Is the CCSD density matrix that of any state? Boron trifluoride (BF₃) with B–F1 at 2.6 Å, (10e, 9o)

The model geometry is planar D3h, with these bond lengths in Å: each B–F 1.31. From there B–F1 is set to 2.6 Å, the pieces moving rigidly. H is the Coulomb Hamiltonian of 10 electrons in the 9 natural orbitals of a ¹A₁ CASSCF/cc-pVDZ solution, with 11 inner orbitals (6 a₁, 1 b₁, 4 b₂) kept full. This finite model is defined by its integrals in double precision, and its lower bounds say nothing about the continuum.

Orbitals (C2v labels; main atomic weights):
1 (b₁): π(B–F2, B–F3); F2/F3 2p 84%, B 2p 15%
2 (a₂): nonbonding π; F2/F3 2p 100%
3 (a₁): σ(B–F2, B–F3); F2/F3 2p 75%, B 2s 17%
4 (b₂): σ(B–F2, B–F3); F2/F3 2p 77%, B 2p 18%
5 (a₁): σ(B–F1); F1 2p 62%, B 2p 18%
6 (a₁): σ*(B–F1); F1 2p 37%, B 2s 29%, B 2p 26%
7 (b₁): π*(B–F2, B–F3); B 2p 66%, F2/F3 2p 12%, non-valence 22%
8 (a₁): σ*(B–F2, B–F3); B 2s 25%, B 2p 24%, non-valence 31%
9 (b₂): σ*(B–F2, B–F3); B 2p 46%, F2/F3 2p 11%, non-valence 34%

The determinant Φ with occupations |222220000⟩ lies at −322.8930 hartree. E is H's lowest singlet eigenvalue, in millihartree (mEh) from there, and −E will be called the correlation energy. Which positivity conditions do the CCSD moments break, and does that take the CCSD energy below E?

Energy bounds are rounded outwards (lower ones down, upper ones up), and the Hartree–Fock, MP2, CCSD and CCSD(T) energies towards E. The bounds' gaps, and the percentages that follow, come from the printed numbers.

⟨H⟩ is linear in the one- and two-electron density matrices (the moments), so its minimum under conditions that every state obeys is a lower bound, here certified in interval arithmetic. The minimizing moments are called the optimum. With annihilators a, occupations n = a†a and their total N, ⟨B†B⟩ ≥ 0 for any linear combination B of monomials aa (D), a†a† (Q) or a†a (G). For aaa (T1) or a†aa (T2), the three-electron terms cancel in ⟨B†B + BB†⟩ ≥ 0. The moments are spin-invariant, and obey the sum rules ⟨X(N − 10)⟩ = ⟨XS_z⟩ = 0 for X = 1 or a†a.

Full CI (1,380 ¹A₁ functions) gives a state Ψ with the leading weights |222220000⟩ 0.781, |222202000⟩ 0.191, |221120011⟩ 0.0035, |212120110⟩ 0.0029, |122120101⟩ 0.0021, |121220110⟩ 0.0019. Ψ proves E ≤ −195.674 and is numerically exact, so a lower bound's gap to that is its own slack. MP2, CCSD (iterated from the CISD amplitudes) and CCSD(T) are floating-point values for the same H, on the restricted Hartree–Fock solution that Φ relaxes to. Its HOMO–LUMO gap is 0.42 hartree. In mEh from Φ, it lies at −12.492, MP2 at −132.993, CCSD at −193.261 and CCSD(T) at −195.651.

The CCSD moments are symmetrized matrix elements between its left (Λ) and right states. They obey the sum rules and give its energy, but since the two states differ, squares need not be positive. Like the optima, they are uncertified. In this selection, n with no arrow counts both spins, and S is an orbital's spin.
rounded mean of | Ψ | CCSD | DQG+T1+T2 | DQG
n₁ | 1.991 | 1.991 | 1.990 | 1.984
n₂ | 1.988 | 1.989 | 1.988 | 1.983
n₃ | 1.984 | 1.985 | 1.984 | 1.981
n₄ | 1.981 | 1.982 | 1.981 | 1.979
n₅ | 1.607 | 1.615 | 1.607 | 1.607
n₆ | 0.394 | 0.386 | 0.395 | 0.407
n₇ | 0.021 | 0.019 | 0.021 | 0.020
n₈ | 0.018 | 0.017 | 0.018 | 0.021
n₉ | 0.015 | 0.015 | 0.016 | 0.017
a†₆↑a†₆↓a₅↓a₅↑ | −0.396 | −0.393 | −0.396 | −0.392
a†₇↑a†₇↓a₂↓a₂↑ | −0.047 | −0.044 | −0.047 | −0.056
a†₇↑a†₇↓a₁↓a₁↑ | −0.038 | −0.037 | −0.039 | −0.049
S₂·S₇ | −0.005 | −0.004 | −0.005 | −0.005

An eigenvalue is the least value of a condition's mean square over B with coefficients of norm 1. For the CCSD moments:
condition | eigenvalue | its operator B
D | −0.00029 | 0.57 a₈↓a₆↑ − 0.57 a₈↑a₆↓ − 0.37 a₆↓a₆↑ − 0.27 a₈↓a₈↑ − 0.23 a₉↓a₉↑ + …
Q | −0.00015 | 0.56 a†₃↑a†₅↓ − 0.56 a†₃↓a†₅↑ + 0.41 a†₅↑a†₅↓ + 0.24 a†₄↑a†₄↓ + 0.21 a†₆↑a†₆↓ + …
G | −0.00037 | 0.36 a†₅↑a₈↑ + 0.36 a†₅↓a₈↓ − 0.30 a†₃↑a₆↑ − 0.30 a†₃↓a₆↓ − 0.28 a†₅↑a₆↑ + …
T1 | −0.00004 | 0.78 a₆↑a₅↓a₅↑ − 0.29 a₈↑a₅↓a₅↑ − 0.27 a₆↓a₆↑a₅↑ + 0.26 a₆↑a₅↓a₃↑ + 0.22 a₈↑a₆↓a₅↑ + …
T2 | −0.0018 | 0.50 a†₅↓a₆↓a₆↑ − 0.44 n₆↑a₅↑ − 0.44 n₆↓a₅↑ + 0.38 n₅↓a₅↑ − 0.17 n₈↑a₅↑ + …

CCSD violates D, for example on orbitals 6 [σ*(B–F1)], 7 [π*(B–F2, B–F3)] and 8 [σ*(B–F2, B–F3)]. Take B₁ = a₈↑a₇↑ and B₂ = a₇↑a₆↑.
rounded mean of | Ψ | CCSD
B₁†B₁ = n₇↑n₈↑ | 0.00127 | 0.00105
B₂†B₂ = n₆↑n₇↑ | 0.00214 | 0.00007
B₁†B₂ = −n₇↑a†₈↑a₆↑ | −0.00043 | −0.00037
In the last column the cross term's size exceeds the Cauchy–Schwarz limit √(0.00105×0.00007) = 0.00027. For B = B₁ + 3B₂, ⟨B†B⟩ = 0.00105 + 9×0.00007 − 6×0.00037 = −0.00054, against 0.01795 in Ψ.

CCSD violates Q, for example on orbitals 1 [π(B–F2, B–F3)], 2 [nonbonding π], 4 [σ(B–F2, B–F3)] and 5 [σ(B–F1)]. Take B₁ = a†₂↑a†₄↑ and B₂ = a†₁↑a†₅↑.
rounded mean of | Ψ | CCSD
B₁†B₁ = (1−n₂↑)(1−n₄↑) = 1 − n₂↑ − n₄↑ + n₂↑n₄↑ | 0.000923 | 0.000774
B₂†B₂ = (1−n₁↑)(1−n₅↑) = 1 − n₁↑ − n₅↑ + n₁↑n₅↑ | 0.000931 | −0.000006
B₁†B₂ = a₄↑a₂↑a†₁↑a†₅↑ = a†₁↑a†₅↑a₄↑a₂↑ | 0.000161 | 0.000161
The last column's −0.000006 for B₂ is already impossible, and the cross term makes it worse. For B = B₁ − 3B₂, ⟨B†B⟩ = 0.000774 − 9×0.000006 − 6×0.000161 = −0.000246, against 0.008336 in Ψ.

CCSD violates G, for example on orbitals 5 [σ(B–F1)], 6 [σ*(B–F1)] and 8 [σ*(B–F2, B–F3)]. Take B₁ = a†₆↑a₅↓, B₂ = a†₅↑a₆↓ and B₃ = a†₅↑a₈↓.
rounded mean of | Ψ | CCSD
B₁†B₁ = n₅↓(1−n₆↑) = n₅↓ − n₅↓n₆↑ | 0.80223 | 0.80636
B₂†B₂ = (1−n₅↑)n₆↓ = n₆↓ − n₅↑n₆↓ | 0.19583 | 0.19208
B₃†B₃ = (1−n₅↑)n₈↓ = n₈↓ − n₅↑n₈↓ | 0.00182 | 0.00012
B₁†B₂ = a†₅↓a₆↑a†₅↑a₆↓ = −a†₅↑a†₅↓a₆↓a₆↑ | 0.39555 | 0.39309
B₁†B₃ = a†₅↓a₆↑a†₅↑a₈↓ = −a†₅↑a†₅↓a₈↓a₆↑ | −0.00696 | −0.00876
B₂†B₃ = (1 − n₅↑)a†₆↓a₈↓ | −0.00277 | −0.00396
For B = B₁ − 2B₂ + 4B₃, the last column gives ⟨B†B⟩ = 0.80636 + 4×0.19208 + 16×0.00012 − 4×0.39309 − 8×0.00876 + 16×0.00396 = −0.00248, against 0.02111 in Ψ.

The lower bounds L are:
conditions | L | gap over −E | seconds
DQ | −471.874 | 141% | 0.1
DQG | −206.708 | 5.6% | 0.2
DQG+T1 | −199.809 | 2.1% | 0.4
DQG+T1+T2 | −195.908 | 0.12% | 3.5
Each comes with an identity ⟨H⟩ − L = a sum of squares, which holds for any moments that obey the sum rules. Split by condition, the certificates found give, in mEh:
certificate | moments | D | Q | G | T1 | T2 | rounding | ⟨H⟩ − L
DQ | Ψ | 121.598 | 154.601 | – | – | – | 0.001 | 276.200
DQ | CCSD | 119.344 | 159.269 | – | – | – | 0.000 | 278.613
DQG | Ψ | 0.894 | 1.408 | 8.731 | – | – | 0.001 | 11.034
DQG | CCSD | 0.899 | 1.495 | 11.054 | – | – | −0.001 | 13.447
DQG+T1 | Ψ | 0.086 | 0.289 | 1.306 | 2.453 | – | 0.001 | 4.135
DQG+T1 | CCSD | 0.066 | 0.646 | 3.321 | 2.516 | – | −0.001 | 6.548
DQG+T1+T2 | Ψ | 0.002 | 0.007 | 0.071 | 0.001 | 0.152 | 0.001 | 0.234
DQG+T1+T2 | CCSD | 0.011 | 0.087 | 0.295 | 0.017 | 2.237 | 0.000 | 2.647

CCSD is at least 2.413 mEh above E (about 1.2% of −E), although no state has its moments. CCSD(T) is at least 0.023 mEh above E (about 0.012% of −E). MP2 is at least 62.681 mEh above E (about 32% of −E).